Is Seidl's plan optimal for three electrons with a softened Coulomb repulsion?

On a continuous line, the unit cells from x = 0 to 10 have constant densities ρ = A 0.2, B 0.15, C 0.25, D 0.45, E 0.55, F 0.4, G 0.2, H 0.1, J 0.25, K 0.45. Pairs at distance d repel with w = 1/√(d² + 4). V is the least mean repulsion of any plan, a joint distribution of the 3 positions with density ρ.

Bounds on V are rounded outwards (lower ones down, upper ones up), and percentages come from the printed numbers. Numbers after “at least” are rounded down, and those after “within” up, as is the constant κ.

With ∫xρ = 15.65 and ∫x²ρ = 103.70, the mean d² of a pair is at most (103.70 − 244.92/3) ≈ 22.1, which would need a fixed centre of mass. As w is falling and convex in d², V ≥ 0.587.

The running totals of ρ are 0.2, 0.35, 0.6, 1.05, 1.6, 2, 2.2, 2.3, 2.55, 3. Seidl's plan puts particles where they reach t, t + 1 and t + 2, for t uniform in (0, 1), moving linearly through
t | positions | repulsion, at the unrounded positions
0 | 0, 3.89, 6 | 0.731
0.05 | 0.25, 4, 6.25 | 0.726
0.2 | 1, 4.27, 7 | 0.715
0.3 | 1.67, 4.45, 8 | 0.688
0.35 | 2, 4.55, 8.2 | 0.702
0.55 | 2.8, 4.91, 9 | 0.717
0.6 | 3, 5, 9.11 | 0.728
1 | 3.89, 6, 10 | 0.723
Integrating over t gives V ≤ 0.7170642. The plan would be optimal if w were convex in d, but w is concave below d ≈ 1.41. The tangent at d = 2.55 stays under w down to 0, and using it on that stretch makes w convex and gives V ≥ 0.7153919. The two differ because neighbours come within 2.00.

A plan on cell centres becomes a continuous one, with the same distances, when all particles slide together across their cells. This one gives V ≤ 0.7242:
probability | cells | d | repulsion, rounded
0.05 | ADG | 3, 6, 3 | 0.2774 + 0.1581 + 0.2774 = 0.7129
0.15 | AEG | 4, 6, 2 | 0.2236 + 0.1581 + 0.3536 = 0.7353
0.1 | BEH | 3, 6, 3 | 0.2774 + 0.1581 + 0.2774 = 0.7129
0.05 | BEJ | 3, 7, 4 | 0.2774 + 0.1374 + 0.2236 = 0.6384
0.2 | CEJ | 2, 6, 4 | 0.3536 + 0.1581 + 0.2236 = 0.7353
0.05 | CEK | 2, 7, 5 | 0.3536 + 0.1374 + 0.1857 = 0.6767
0.4 | DFK | 2, 6, 4 | 0.3536 + 0.1581 + 0.2236 = 0.7353

For a lower bound, take any plan and round each coordinate up or down at random, independently and without bias, to a mesh of spacing h. That adds a variance of h²/6 on average, so if w″ ≤ κ the repulsion rises by at most κh²/6 for each pair, or κh²/2 in all. Here w″ peaks at d² = 6, and κ = 0.0253 suffices. Whatever the plan, each cell's weight goes equally to its ends, giving node occupations m. So for any potential u on the nodes, the rounded plan costs at least the mesh bound, Σmu + min(repulsion − Σu), minimized over all their configurations. For h = 1, with an optimal u rounded:
x = 0, 1, 2, 3, 4, 5, 6, 7, 8, 9, 10: m = 0.1, 0.175, 0.2, 0.35, 0.5, 0.475, 0.3, 0.15, 0.175, 0.35, 0.225; u = 0, 0.0745, 0.1715, 0.2684, 0.3654, 0.3429, 0.3046, 0.2077, 0.1332, 0.0587, 0
Rounded down, Σmu is 0.65324 and the minimum is 0.06517, with particles at 2, 4 and 8.

Finer meshes, with upper bounds from sliding plans across cells of side h (the best of which stands for V in gap/V), give
h | nodes | mesh bound | κh²/2, rounded up | V ≥ | V ≤ | gap/V | time
1 | 11 | 0.7184 | 0.0127 | 0.7057 | 0.7242 | 2.6% | 0.01 s
1/2 | 21 | 0.7174 | 0.0032 | 0.7142 | 0.7193 | 0.71% | 0.01 s
1/4 | 41 | 0.71701 | 0.00080 | 0.71621 | 0.71771 | 0.21% | 0.03 s
1/8 | 81 | 0.717102 | 0.000198 | 0.716904 | 0.717190 | 0.040% | 0.09 s
1/16 | 161 | 0.717071 | 0.000050 | 0.717021 | 0.717100 | 0.011% | 0.4 s
1/32 | 321 | 0.7170637 | 0.0000124 | 0.7170513 | 0.7170744 | 0.0032% | 3 s

The best of these bounds are 0.7170513 ≤ V ≤ 0.7170642, so Seidl's plan is within 0.0018%, but not proved optimal. Changing the range in w = 1/√(d² + s), and taking the better of the mesh h = 1/16 and the bounds from Seidl's plan:
s | V ≥ | V ≤ | Seidl's plan | which is
0.25 | 0.8545 | 0.8546 | 0.8546 | optimal, as the tangent at d = 0.64 leaves w unchanged at all its distances
1 | 0.8184 | 0.8185 | 0.8185 | optimal, as the tangent at d = 1.28 leaves w unchanged at all its distances
9 | 0.616923 | 0.616957 | 0.617485 | too high by at least 0.085%
36 | 0.40878 | 0.40880 | 0.41274 | too high by at least 0.96%